Pair binding on a seven-site cluster with 19 bonds in the repulsive Hubbard model, over a range of U

The seven sites have one orbital each, and the 19 bonds are 1–2–…–7, 1–3, 1–4, 1–5, 1–6, 1–7, 2–4, 2–5, 2–6, 2–7, 3–5, 4–6, 4–7 and 5–7. The Hamiltonian is H = −t Σ hᵢⱼ + U Σ nᵢ↑nᵢ↓, where hᵢⱼ = Σσ (c†ᵢσ cⱼσ + h.c.) hops along a bond. Here t = 1, so energies are in units of t.

E(N) is the lowest energy of this finite model with N electrons, and Δ = E(6) + E(4) − 2E(5) is negative when a pair binds. What is its sign throughout 8 ≤ U ≤ 24?

Lower bounds are rounded down, and intervals where Δ's sign is proved are rounded inwards. Percentages come from the printed intervals.

The one-electron levels are −5.503, −0.385, 1 (four times) and 1.888, so five free electrons leave an open shell, with one in the four orbitals at 1. Values on a grid prove nothing in between, but each E is a minimum of functions linear in U, and so is concave. It therefore lies above the chord through any two lower bounds, between their points, and below the straight line ⟨H(U)⟩ of any one trial state, whose slope is that state's number of doubly occupied sites. The lower bounds below come from verified Cholesky factorizations (the numbers of multiplets are 441 for N = 4, 735 for N = 5 and 1225 for N = 6; 2.0 s in all), and the lines from the lowest state at each point, rounded upwards.

U | E(4) ≥ | line above E(4) | E(5) ≥ | line above E(5) | E(6) ≥ | line above E(6)
8 | −8.9132 | −10.1333 + 0.1526U | −7.1520 | −8.7062 + 0.1943U | −5.4856 | −7.3479 + 0.2328U
10 | −8.6467 | −9.8115 + 0.1165U | −6.8150 | −8.2751 + 0.1461U | −5.0819 | −6.8298 + 0.1749U
12 | −8.4396 | −9.5434 + 0.092U | −6.5576 | −7.9179 + 0.1134U | −4.7742 | −6.3977 + 0.1354U
16 | −8.1386 | −9.1235 + 0.0616U | −6.1921 | −7.3689 + 0.0736U | −4.3397 | −5.7319 + 0.0871U
20 | −7.9303 | −8.811 + 0.0441U | −5.9463 | −6.9724 + 0.0514U | −4.0502 | −5.2527 + 0.0602U
24 | −7.7778 | −8.5703 + 0.0331U | −5.7703 | −6.6755 + 0.0378U | −3.8448 | −4.8965 + 0.0439U

The lines above the mean of E(4) and E(6) from U = 20 and 24 meet at U ≈ 21.864, at a height of −5.8916. The rival chord, under E(5), is at −5.8643 there and clears both ends too, so Δ < 0 on that whole interval. The points were chosen one at a time, each near the middle of a long stretch that was still open. Using every interval's chords and the lines from its two ends, they decide this much:

point added | proved | share of the range left open
8 and 24 | Δ < 0 on (8, 8.44) and (23.19, 24) | 92%
16 | Δ < 0 on (8, 8.64), (15, 18.12) and (21.26, 24) | 59%
12 | Δ < 0 on (8, 9.06), (10.61, 18.12) and (21.26, 24) | 29%
20 | Δ < 0 on (8, 9.06) and (10.61, 24) | 9.7%
10 | Δ < 0 on (8, 24) | 0%

Repulsion alone thus binds a pair here: at U = 10, two copies of the cluster gain at least 0.0973 (in units of t) by holding 4 and 6 electrons instead of 5 each.